Bose–Bose mixture on the three-dimensional Lieb lattice at filling 1/2 + 1/2

Each site of the infinite three-dimensional Lieb lattice (A sites at the corners of cubes and B sites on their edges) holds any number of bosons a and b, with n = n_a + n_b. An A site (1/4 of all) has 6 neighbours, and a B site has 2 neighbours.
H = −Σ_⟨ij⟩ K_ij + Σ u_i, with K_ij = a_i†a_j + ½b_i†b_j + h.c. and u = (5/2)n_a(n_a − 1) + (5/2)n_b(n_b − 1) − (5/4)n_a n_b.
Bound e, the lowest energy per site at mean density ⟨n_a⟩ = 1/2 and ⟨n_b⟩ = 1/2.

Bounds and percentage ranges are rounded outwards (lower ends down, upper ends up), and the tail's coefficients down. Gaps and other percentages come from the printed numbers.

Anderson's bound writes H as a sum of overlapping cluster Hamiltonians h, each at least its lowest level. A chemical potential handles the density: replacing u by v = u + 2.06n_a + 1.25n_b shifts e by 1.655. Each h conserves N = Σ n, so small N can be diagonalized (levels at or near the minimum are rounded down, to certified floors). For the tail of large N, h is bounded by a sum of one-site floors, since K_ij ≤ κ_i + κ_j with κ = n_a + ½n_b, and minimizing over the composition gives u ≥ (15/16)n² − (5/2)n. Of the coefficients of n_a and n_b, the lower is used for n.
A bond, from A to B, has h = −K₁₂ + (1/6)v₁ + ½v₂. On |0, ab⟩, |b, a⟩, |a, b⟩, |ab, 0⟩ it is [1.03, −1/2, −1, 0; −1/2, 743/600, 0, −1; −1, 0, 581/600, −1/2; 0, −1, −1/2, 103/300]. For N = 0…8 the lowest levels, with their (N_a, N_b), are 0, −0.371 (1, 0), −0.67 (1, 1), −0.67 (2, 1), −0.6715 (2, 2), −0.232 (3, 2), 0.226 (3, 3), 1.128 (4, 3), 2.078 (4, 4). For whole n the floor is 0.15625n² − (161/150)n ≥ n − 6.8571 on A and 0.46875n² − 1.22n ≥ n − 2.565 on B, so h ≥ N − 9.4221, which is at least −0.4221 from N = 9 on. So e ≥ −1.655 + 3/2 × (−0.6715) ≥ −2.663.

Trial states bound e from above. The best Gutzwiller product of one-site states that was found has probabilities P(0), P(1), … ≈ 0.145, 0.354, 0.350, 0.126, 0.023, 0.002, <0.001, … with |⟨a⟩| = 0.85 and |⟨b⟩| = 0.77 on A, and 0.403, 0.395, 0.181, 0.020, 0.001, <0.001, … with |⟨a⟩| = 0.60 and |⟨b⟩| = 0.58 on B. From its unrounded amplitudes, on-site energy 0.07 and hopping −2.204 give e ≤ −2.134. Products of clusters of 2 and 1 sites, holding 1/6 of the bonds, give −2.143.

In the table, a cluster's bonds first have equal weights within a class, each with its share of its ends. Then each u, n_a, n_b and bond gets its own weight. The chemical potential is optimized for every entry. Sectors up to the listed N are certified one by one, on symmetric states, which hold the lowest level by Perron–Frobenius. Gaps from the reweighted bounds to −2.143 are relative to T = 2.21, the size of the hopping energy in the cluster product.
clusters | sites | N ≤ | states in the largest sector | e ≥ (equal) | e ≥ (reweighted) | gap | seconds
bonds | 2 | 18 | 100 | −2.660 | −2.660 | 23% | 0.6
pairs of adjacent bonds | 3, 3 | 17 | 1250 | −2.499 | −2.490 | 16% | 19

Once averaged over the lattice's symmetries, a state has the same ⟨n⟩, ⟨u⟩ and ⟨K⟩ throughout each class, and reweighting exploits that. The optimum of the equally weighted pairs of adjacent bonds has these uncertified averages:
part | averages | its best share of the class's u or K
α: 1 A site of degree 2 | ⟨n⟩ = 1.65, ⟨u⟩ = 0.12 | 0.41
β: 2 B sites of degree 1 | ⟨n⟩ = 0.82, ⟨u⟩ = −0.17 | 0.21
2 bonds α–β | ⟨K⟩ = 1.64 | 0.29
γ: 1 B site of degree 2 | ⟨n⟩ = 0.75, ⟨u⟩ = −0.10 | 0.79
δ: 2 A sites of degree 1 | ⟨n⟩ = 1.62, ⟨u⟩ = −0.21 | 0.59
2 bonds γ–δ | ⟨K⟩ = 1.54 | 0.71
After reweighting, ⟨u⟩ = −0.09 on A sites, ⟨u⟩ = −0.13 on B sites and ⟨K⟩ = 1.58 on bonds. Leaving the weights of n, of u or of the bonds unoptimized gives −2.492, −2.496 or −2.491. With all weights free, also making equivalent sites agree on every P(n) up to n = 4 gives −2.487. Thus −2.487 ≤ e ≤ −2.143, and the Gutzwiller bound is too high by 0.40% to 16% of T.

With the hopping scaled by s, using reweighted bonds:
s | e ≥ | Gutzwiller e ≤
1/4 | −0.956 | −0.730
1/2 | −1.486 | −1.116
3/4 | −2.061 | −1.600
5/4 | −3.275 | −2.697
3/2 | −3.899 | −3.280
2 | −5.163 | −4.482
As e is concave in s, the true hopping energy at s = 1 is at least (−5.163 + 2.143)/1 = −3.02 and at most (−2.143 + 0.956)/0.75 < −1.582.